The hyperfine ground state of an organic radical with 10 nuclei

A spin 1/2, S₁, has H = Σ A S₁·I (model values, MHz) with 1 × ³¹P (I = 1/2, A = 20), 2 × ¹H (I = 1/2, A = 15), 1 × ¹H (I = 1/2, A = 10), 2 × ¹H (I = 1/2, A = 8), 1 × ²H (I = 1, A = −1) and 3 × ¹H (I = 1/2, A = −4). Bound the lowest energy E₀.

Bounds are rounded outwards (lower ones down, upper ones up), term by term in the sums for δ. Errors come from the printed bounds.

E₀ is at least the sum of the minima of H's parts, and for spins a ≤ b a dot product lies between −a(b+1) and ab. Nucleus by nucleus, E₀ ≥ −20×(1/2)×(1/2 + 1) − 2×15×(1/2)×(1/2 + 1) − 10×(1/2)×(1/2 + 1) − 2×8×(1/2)×(1/2 + 1) − 1×(1/2)×1 − 3×4×(1/2)×(1/2) = −60.5.

Call the groups' total spins S₂ to S₇. A star of bonds has no sign problem, so by Perron–Frobenius the ground state has each at its largest size, K = 1/2 for S₂, 2×1/2 = 1 for S₃, 1/2 for S₄, 2×1/2 = 1 for S₅, 1 for S₆ and 3×1/2 = 3/2 for S₇. Lieb–Mattis gives its total spin, S = |1/2 + 1 + 1/2 + 1 − 1 − 3/2 − 1/2| = 0. The collinear state gives E₀ ≤ −(1/2)×(20×1/2 + 15×1 + 10×1/2 + 8×1 + 1×1 + 4×3/2) = −22.5, and group by group E₀ ≥ −20×(1/2)×(1/2 + 1) − 15×(1/2)×(1 + 1) − 10×(1/2)×(1/2 + 1) − 8×(1/2)×(1 + 1) − 1×(1/2)×1 − 4×(1/2)×(3/2) = −49.

Slice the couplings into nested layers, each with one coupling to a sum of spins S(…):
  5 S₁·S₂ ≥ −5×(1/2)×(1/2 + 1) = −3.75
  5 S₁·S(2,3) ≥ −5×(1/2)×(3/2 + 1) = −6.25
  2 S₁·S(2,3,4) ≥ −2×(1/2)×(2 + 1) = −3
  8 S₁·S(2,3,4,5) ≥ −8×(1/2)×(3 + 1) = −16
  −S₁·S₆ ≥ −1×(1/2)×1 = −0.5
  −4 S₁·S₇ ≥ −4×(1/2)×(3/2) = −3
So E₀ ≥ −32.5.

The negative couplings give at least −3.5, and the positive ones can be treated better. For spin 1/2 and A > 0 the ground state has every group up and the central spin down, mixed with single flip-flops. Its energy is −ΣAK/2 − δ, where the secular equation reads δ = Σ A²K/(2ΣAK + 2δ − A). Here 2ΣAK = 76 and A²K = 20²×1/2 = 200, 15²×1 = 225, 10²×1/2 = 50, 8²×1 = 64. The right side falls with δ, so upper and lower bounds alternate, starting from half the largest A:
  δ ≤ 10 gives δ ≥ 200/76 + 225/81 + 50/86 + 64/88 ≥ 2.631 + 2.777 + 0.581 + 0.727 = 6.716
  δ ≥ 6.716 gives δ ≤ 200/69.432 + 225/74.432 + 50/79.432 + 64/81.432 ≤ 2.881 + 3.023 + 0.63 + 0.786 = 7.32
  δ ≤ 7.32 gives δ ≥ 200/70.64 + 225/75.64 + 50/80.64 + 64/82.64 ≥ 2.8312 + 2.9746 + 0.62 + 0.7744 = 7.2002
  δ ≥ 7.2002 gives δ ≤ 200/70.4004 + 225/75.4004 + 50/80.4004 + 64/82.4004 ≤ 2.8409 + 2.9841 + 0.6219 + 0.7767 = 7.2236
So E₀ ≥ −3.5 − (76/4 + 7.2236) = −29.7236.

From above, couple spins of sizes a and b to c (a ⊗ b → c), step by step. In a coupled state Sᵢ acts as gᵢS(X) (projection theorem), with g = 1 at first. Joining X to Y adds the energy G times the product S(X)·S(Y), where G = Σ A gᵢgⱼ over the bonds between them:
  Align S(1,6,7) to 3: g = 1/6 for spin 1/2, 1/3 for spin 1 and 1/2 for spin 3/2, inner bonds −1×0.5 − 4×0.75 = −3.5.
  Align S(2,3,4,5) to 3: g = 1/6 for spin 1/2 and 1/3 for spin 1.
  S(1,6,7) with S(2,3,4,5), 3 ⊗ 3 → 0: product (0 − 12 − 12)/2 = −12, G = 20×(1/6)×(1/6) + 15×(1/6)×(1/3) + 10×(1/6)×(1/6) + 8×(1/6)×(1/3) = 19/9, energy −76/3.
So E₀ ≤ −3.5 − 76/3 = −173/6, with S = 0.

Diagonalizing 166 states certifies −29.569 ≤ E₀ ≤ −29.568 MHz. Measured from the upper end, and relative to the 7.068 that it gains below the collinear state, the errors are 438% for nuclei, 275% for groups, 41% for layers, 2.2% for δ and 10% for the coupled state.